Entropy of a four-colour vertex model on the square lattice

Each edge of the infinite square lattice has one of the colours a, b, c, d. Counting the distinct colours on its four edges, a vertex has Boltzmann weight 1 with one colour or four colours; and is otherwise forbidden. Bound κ = lim Z^(1/N), where Z sums these weights on a rectangle of N vertices, with the outgoing edges free. The entropy per vertex is ln κ.

Bounds are rounded outwards (lower ones down, upper ones up). Gaps and percentages come from the printed numbers.

Let λₙ and μₙ be the growth factors of Z per row on an open strip and on a cylinder, with rows of n vertices. Building Z column by column instead uses a matrix S that is symmetric, because the weights are mirror symmetric. Rayleigh's principle for S, with half of a strip as trial vector, gives κ^(n−m) ≥ λₙ/λₘ for even m < n, and tr Sⁿ gives κⁿ ≤ μₙ for even n (Calkin–Wilf).

Each growth factor is the top eigenvalue of a transfer matrix T, in which a row stands for the n edges that lead to the next. Rows equivalent under spatial symmetry or any permutation of the states form one class. Entry (i, j) sums the weights of all rows of class j that can follow one of class i. Rows that are forbidden, or that nothing can follow, are left out.

With no vertices a row is one free edge, so λ₀ = 4.
Strip of 1, on a alone: λ₁ = 7.
Strip of 2, on aa, ab: T = [7 6; 2 10], so λ₂ = (17 + √57)/2 ≈ 12.275.
Cylinder of 2, joined both ways round, on aa, ab: T = [7 0; 0 2], so μ₂ = 7.
Strip of 3, on aaa, aab, aba, abc: T = [7 12 0 6; 2 12 2 6; 0 4 4 12; 1 6 6 8] maps (41, 34, 29, 31) to (881, 734, 624, 667), so 881/41 ≤ λ₃ ≤ 734/34. Numerically, λ₃ ≈ 21.543.
Cylinder of 3, on aaa, aab, abc: T = [1 0 6; 0 2 2; 1 3 3] has the characteristic factor x³ − 6x² − x + 12, so μ₃ ≈ 5.8173.
Strip of 4, on aaaa, aaab, aaba, aabb, aabc, abab, abac, abba, abbc, abca, abcd: T = [7 12 0 6 12 0 0 6 0 6 0; 2 12 2 2 8 0 2 2 6 2 4; 0 2 4 2 12 2 4 0 2 4 4; 2 4 4 10 12 0 0 2 0 6 0; 1 4 6 3 11 1 7 1 2 1 2; 0 0 4 0 4 2 8 0 2 6 8; 0 1 2 0 7 2 11 2 1 5 4; 2 4 0 2 4 0 8 10 6 2 0; 0 6 2 0 4 1 2 3 11 4 4; 1 2 4 3 2 3 10 1 4 3 4; 0 4 4 0 4 4 8 0 4 4 4] maps (41, 33, 26, 32, 29, 23, 24, 29, 27, 26, 25) to (1553, 1246, 982, 1200, 1094, 868, 913, 1090, 1025, 989, 948), so 1200/32 ≤ λ₄ ≤ 913/24. Numerically, λ₄ ≈ 37.826.
Cylinder of 4, on aaaa, aaab, aabb, aabc, abab, abac, abcd: T = [7 0 12 0 0 0 0; 0 2 0 4 0 2 0; 2 0 12 0 0 0 0; 0 2 0 5 0 2 0; 0 0 0 0 2 0 8; 0 2 0 4 0 3 0; 0 0 0 0 4 0 4], so μ₄ = 15.

Each eigenvalue lies between a Rayleigh quotient and the largest ratio (Tv)ᵢ/vᵢ of a positive vector (Collatz–Wielandt), and what follows uses those enclosures unrounded, or the exact values. The table takes the best m, and gives the least gap so far in ln κ over the entropy, Δ ≈ 0.57 per vertex. The time at n = 5 includes finding μ₅.
n | m | κ ≥ | κ ≤ | gap/Δ | time
1 | 0 | 1.7500 | – | – | <0.01 s
2 | 0 | 1.7517 | 2.6458 | 72% | <0.01 s
3 | 2 | 1.7550 | – | 72% | <0.01 s
4 | 2 | 1.7554 | 1.9680 | 20% | <0.01 s
5 | 4 | 1.7561 | – | 20% | 0.02 s
6 | 4 | 1.7562 | 1.8255 | 6.8% | 0.08 s
7 | 6 | 1.7565 | – | 6.8% | 0.06 s
8 | 6 | 1.7565 | 1.7811 | 2.4% | 2 s
9 | 8 | 1.7565 | – | 2.4% | 2 s

Altogether 1.7565 ≤ κ ≤ 1.7811, so 0.563 ≤ ln κ ≤ 0.578. Averaging each vertex weight independently, like Pauling, gives κ ≈ 16 × 28/256 = 1.7500, whose logarithm lies 0.59% of Δ below the lower bound.